Magnetization steps of spins 1/2 on a ring of 5 diamonds

All 15 sites have spin s = 1/2. H = Σ J Sᵢ·Sⱼ over 25 bonds:
J = 2 on 2–3, 5–6, 8–9, 11–12, 14–15
J = 1 on 1–2, 1–3, 1–14, 1–15, 2–4, 3–4, 4–5, 4–6, 5–7, 6–7, 7–8, 7–9, 8–10, 9–10, 10–11, 10–12, 11–13, 12–13, 13–14, 13–15
Bound the lowest energy E(S) of each total spin. With M the total Sᶻ, which M are provably the ground state's in H − hM?

Bounds on E(S) are rounded outwards (lower ones down, upper ones up). Gaps, steps and percentages come from the printed numbers.

The polarized state has E(15/2) = 20×0.25 + 5×0.5 = 7.5. A magnon Σ uᵢS⁻ᵢ lowers this by ε if εuᵢ = Σⱼ J sⱼ(uᵢ − uⱼ). Here Σⱼ J sⱼ is 2 on every site, which leads to ε(ε − 3)⁶(ε⁴ − 6ε³ + (23/2)ε² − (15/2)ε + 5/4)² = 0. The largest ε is 3 (6-fold). Magnons are bosons whose hard cores and SᶻSᶻ repulsion (J > 0) only raise the energy, so E(15/2 − k) ≥ 7.5 − 3k, and ε is the saturation field. A mode with this ε has u = 1 on {2} and −1 on {3}, and 0 elsewhere. Others live on {5,6}, {8,9}, {11,12} and {14,15}. No bond joins these sets, so the bound is attained for k ≤ 5, and M jumps by at least 5 at h = 3.

For S = 7/2, split H − 3M into solvable pieces and their symmetry images, whose minima add up to a lower bound. S(A) sums the spins on the sites A. M′ is a piece's own M:
  0.5 S(1,2,3)² − 1.5M′ is least at spin 1/2: 0.5×0.75 − 1.5×(1/2) = −0.375 [10 images]
Bonds in several pieces get their full J: 2×1 = 2 on 2–3 (and bonds equivalent by symmetry). The pieces' fields total 2×1.5 = 3 on every site. Subtract the squares' s(s+1) terms, 11.25. The sum is −10×0.375 − 11.25 = −15, so at M = S, E(S) ≥ −15 + 3S.

A moment bound minimizes ⟨H⟩ requiring only ⟨O†O⟩ ≥ 0 for spin polynomials O of a given degree (at degree 3, scalars and vectors on connected sites), and that S² acts as S(S+1) in the moments used. From degree 2 it also uses two facts about a sector's lowest state: ⟨[H, Sᵢ·Sⱼ×Sₖ]⟩ = 0, and ⟨[O, [H, O]]⟩ ≥ 0 for O = Σ c Sᵢ·Sⱼ. At S = 7/2 the sizes are 8 (<0.1 s), 126 (0.2 s) and 232 (0.3 s) moments. Certified bounds on E(S), with the pieces retuned for each S:
S | multiplets | magnons ≥ | pieces ≥ | degree 1 ≥ | degree 2 ≥ | degree 3 ≥ | trial ≤
13/2 | 14 | 4.500 | 4.500 | −1.501 | 4.184 | 4.443 | 4.500
11/2 | 90 | 1.500 | 1.500 | −4.101 | 1.044 | 1.399 | 1.500
9/2 | 350 | −1.500 | −1.500 | −6.301 | −1.867 | −1.575 | −1.500
7/2 | 910 | −4.500 | −4.500 | −8.101 | −4.645 | −4.513 | −4.500
5/2 | 1638 | −7.500 | −7.500 | −9.501 | −7.501 | −7.501 | −7.500
3/2 | 2002 | −10.500 | −7.500 | −10.501 | −7.501 | −7.501 | −7.499
1/2 | 1430 | −13.500 | −7.500 | −11.101 | −7.501 | −7.501 | −7.499

Relative to the spectrum's width, about 7.5 + 7.5 = 15, the worst gaps to the trial energies are 40% for magnons (at S = 1/2), mere rounding for pieces, 40% for degree 1 (at S = 13/2), 3.0% for degree 2 (at S = 11/2) and 0.67% for degree 3 (at S = 11/2).

M = S is lowest wherever its trial energy − hS is below the lower bound − hS′ of every other spin S′. That proves these steps below saturation:
  M = 5/2 between h = −7.5 + 7.5 = 0 and −4.5 + 7.5 = 3
This, at 1/3 of the full M, spans 100% of the saturation field. The table leaves M = 1/2 and 3/2 undecided.